Relaxation rate of a birth–death process with stimulated and spontaneous emission

A count n = 0, 1, 2, … rises by one at rate b(n) = 3n²/(n² + 9) + (n + 1) (cooperative self-activation + stimulated and spontaneous emission) and falls by one at rate d(n) = 2n (decay). Bound the generator's gap Δ, with no cut-off on n.

Bounds are rounded outwards (lower ones down, upper ones up), and the constant B in Hardy's inequality is rounded up. Percentages come from the printed bounds.

For any observable f, the differences f(n+1) − f(n) decay under a tridiagonal matrix whose row n is −d(n), a(n) = b(n) + d(n+1), −b(n+1). Constants drop out, so its lowest level is Δ. A positive trial vector with successive ratios v(n) gives Chen's Barta-type bound Δ ≥ inf κ(n), κ = a(n) − d(n)/v(n−1) − b(n+1)v(n).
With v = 1, κ = (n⁴ + 2n³ + 19n² − 36n + 63)/[(n² + 9)(n² + 2n + 10)], and runs 0.7, 49/130, 11/26, 0.58, 0.714, 0.806, …. Its least value is at n = 1, so Δ ≥ 49/130.

From π(n+1)/π(n) = b(n)/d(n+1), the equilibrium π runs 0.422, 0.211, 0.121, 0.079, 0.055, 0.038, 0.026, 0.017, 0.011, 0.0074, 0.0047, 0.0029, …, with median 1. Hardy's inequality gives Δ ≥ 1/(4B), where B is the largest product of a tail's probability and the resistance Σ1/(πb) between it and the median. From the unrounded π, the largest on each side are 1/b(0) = 1 for n = 0 and 0.166 × 6.45 for n ≥ 4. So Δ ≥ 1/(4 × 1.08) ≥ 0.231.

To force κ ≥ x, take p(n) = b(n+1)v(n) from the pivots p(n) = a(n) − x − b(n)d(n)/p(n−1):
n | b | d | a | p at x = 0.63, rounded down | at 0.64, up
0 | 1 | 0 | 3 | 2.37 | 2.36
1 | 2.3 | 2 | 6.3 | 3.729 | 3.711
2 | 51/13 | 4 | 129/13 | 5.084 | 5.055
3 | 5.5 | 6 | 13.5 | 6.379 | 6.332
4 | 6.92 | 8 | 16.92 | 7.611 | 7.538
5 | 279/34 | 10 | 687/34 | 8.794 | 8.68
6 | 9.4 | 12 | 23.4 | 9.943 | 9.765
7 | 611/58 | 14 | 1539/58 | 11.07 | 10.8
8 | 849/73 | 16 | 2163/73 | 12.19 | 11.77
9 | 12.7 | 18 | 32.7 | 13.31 | 12.64
10 | 1499/109 | 20 | 3897/109 | 14.45 | 13.36
11 | 1923/130 | 22 | 5043/130 | 15.64 | 13.8
12 | 269/17 | 24 | 711/17 | 16.91 | 13.67
13 | 2999/178 | 26 | 7983/178 | – | 12.17
14 | 3663/205 | 28 | 9813/205 | – | 6.119
15 | 491/26 | 30 | 1323/26 | – | −42.34
As p(12) ≥ b(13), continue with v = 1. Then κ(13 + j) − 0.63 ≥ (37j⁴ + 1998j³ + 41107j² + 376218j + 1277230)/[100(j² + 26j + 178)(j² + 28j + 205)] ≥ 0, so Δ ≥ 0.63. The pivot −42.34 shows that a finite block has a level at or below 0.64, so Δ ≤ 0.64.

The same two tests, with x optimized:
pivots kept | tail v | Δ ≥ | Δ ≤ | width over the best upper bound | seconds
4 | 1 | 0.508 | 1.19 | 108% | 0.1
8 | 1 | 0.608 | 0.757 | 24% | 0.1
12 | 1 | 0.6293 | 0.660 | 4.9% | 0.1
17 | 1 | 0.63247 | 0.6358 | 0.53% | 0.1
21 | 1 | 0.632676 | 0.63315 | 0.075% | 0.1
25 | 1 | 0.632697 | 0.632756 | 0.0093% | 0.1
29 | 1 | 0.632699 | 0.632707 | 0.0013% | 0.1

So 0.632699 ≤ Δ ≤ 0.632707, a width of 0.0013% of the upper bound. Hardy reaches 37% of that bound, and v = 1 reaches 60%. The test function n has ⟨b⟩/Var n ≈ 3.34/5.19, about 1.02 times that bound (uncertified).